A particle in a polyiamond of 22 triangles

·· ·· ·· ·· ▲A ▼B ·· ··
▼C ▲D ▼E ▲F ▼G ▲H ·· ··
▲I ▼J ▲K ▼L ·· ·· ·· ··
▼M ▲N ▼O ▲P ▼Q ▲R ▼S ▲T
·· ·· ·· ▼U ·· ▼V ·· ··

These equilateral triangles of side 1 are joined along their common edges. Bound the lowest eigenvalue λ₁ of the continuum −∇² with hard walls. Which corners limit the accuracy?

Bounds are rounded outwards (lower ones down, upper ones up), and the tabulated levels μ are rounded down. Gaps come from the printed bounds.

The area is 11√3/2, so Faber–Krahn gives λ₁ ≥ 1.907. Along the three lattice directions, chord lengths ℓ are at most (4, 4, 4) in O; (4, 3, 3) in D; (4, 4, 2) in K, N and P. Each chord costs at least π²/ℓ², |∇ψ|² is 2/3 of the three squared derivatives' sum, and no triangle, listed or not, has a smaller Σ1/ℓ² than the first, so λ₁ ≥ (2π²/3)(1/16 + 1/16 + 1/16) ≥ 1.233.

Crouzeix–Raviart functions are linear on each triangle and match only at edge midpoints. Their lowest level μ obeys μu = 16u − 4s, where s sums u over the other edges of an edge's two triangles. By Collatz–Wielandt, the largest s/u for any positive u on the 23 inner edges bounds μ from below:

edge | u | s | s/u ≤
AB | 7 | 21 | 3.000
AG | 21 | 7 + 39 + 19 = 65 | 3.096
CD | 36 | 45 + 69 = 114 | 3.167
DE | 45 | 36 + 69 + 40 = 145 | 3.223
DJ | 69 | 36 + 45 + 56 + 85 = 222 | 3.218
EF | 40 | 45 + 39 + 45 = 129 | 3.225
FG | 39 | 21 + 40 + 45 + 19 = 125 | 3.206
FL | 45 | 40 + 39 + 66 = 145 | 3.223
GH | 19 | 21 + 39 = 60 | 3.158
IJ | 56 | 69 + 26 + 85 = 180 | 3.215
IM | 26 | 56 + 25 = 81 | 3.116
JK | 85 | 69 + 56 + 66 + 83 = 274 | 3.224
KL | 66 | 45 + 85 + 83 = 213 | 3.228
KO | 83 | 85 + 66 + 53 + 62 = 266 | 3.205
MN | 25 | 26 + 53 = 79 | 3.160
NO | 53 | 83 + 25 + 62 = 170 | 3.208
OP | 62 | 83 + 53 + 34 + 30 = 200 | 3.226
PQ | 34 | 62 + 30 + 16 = 108 | 3.177
PU | 30 | 62 + 34 = 96 | 3.200
QR | 16 | 34 + 9 + 8 = 51 | 3.188
RS | 9 | 16 + 8 + 3 = 27 | 3.000
RV | 8 | 16 + 9 = 25 | 3.125
ST | 3 | 9 | 3.000

So μ ≥ 16 − 4×71/22 = 34/11, from KL. Liu's bound 1/λ₁ ≤ 1/μ + (0.1893h)² allows for what such functions miss on triangles of side h. With h = 1 it gives λ₁ ≥ 2.782. From above, take a continuous piecewise linear ψ with these values on the lattice with h = 1/2, where dots lie on the wall:

                     ·   ·   ·
                   ·   0   ·
 ·   ·   ·   ·   ·   1   ·
   ·   5  10   9   5   1   ·
     ·  14  17  10   ·   ·   ·
   ·  12  19  13   ·
 ·   8  16  14   ·   ·   ·   ·   ·
   ·   7   9   6   2   0   0   0   ·
     ·   ·   ·   2   ·   0   ·   ·   ·
               ·   ·   ·   ·
                 ·       ·

With Σψ² = 2182 and Σψψ′ = 4919 over neighbouring pairs, λ₁ ≤ 32(6546 − 4919)/(6546 + 4919) ≤ 4.542. On finer meshes, the same two methods give:

h | edges | μ | lower | upper | gap/upper | time
1/2 | 112 | 3.7086 | 3.589 | 4.526 | 21% | 10 ms
1/4 | 488 | 3.904 | 3.870 | 4.179 | 7.4% | 20 ms
1/8 | 2032 | 3.976 | 3.967 | 4.074 | 2.6% | 50 ms
1/16 | 8288 | 4.0029 | 4.000 | 4.040 | 0.99% | 0.4 s (also bounding λ₂ to λ₅)

The finest mesh also proves λ₂ ≥ ρ = 7.35. For a normalized trial state u of energy Λ < ρ and a field σ with div σ = −Λu, let η² = ∫|σ − ∇u|². Lehmann–Goerisch gives 1/λ₁ ≤ 1/Λ + ρη²/(Λ²(ρ − Λ)).

degree | triangles | η² | lower | upper Λ | gap/upper | time
2 | 88 | 0.066 | 3.92 | 4.07 | 3.7% | 10 ms
4 | 88 | 0.0151 | 3.996 | 4.030 | 0.84% | 20 ms
2 | 240, graded | 0.012 | 4.004 | 4.031 | 0.67% | 20 ms
4 | 392, graded | 7.6×10⁻⁵ | 4.01972 | 4.01989 | 0.0042% | 60 ms

At a corner of angle θ, ψ grows as r to the power 180°/θ. With degree 4 and no grading, the small triangles that touch singular corners hold these shares of η²:

corner shared by | angle | exponent | share
KLOPQ | 300° | 3/5 | 72.2%
CDIJ | 240° | 3/4 | 13.3%
NOPU | 240° | 3/4 | 5.0%
FGHL | 240° | 3/4 | 3.4%
AEFG | 240° | 3/4 | 3.2%
PQRUV | 300° | 3/5 | 2.2%
ABGH | 240° | 3/4 | 0.2%
IM | 120° | 3/2 | 0.1%
the other four together | – | – | 0.1%

The rest of the mesh holds 0.3%.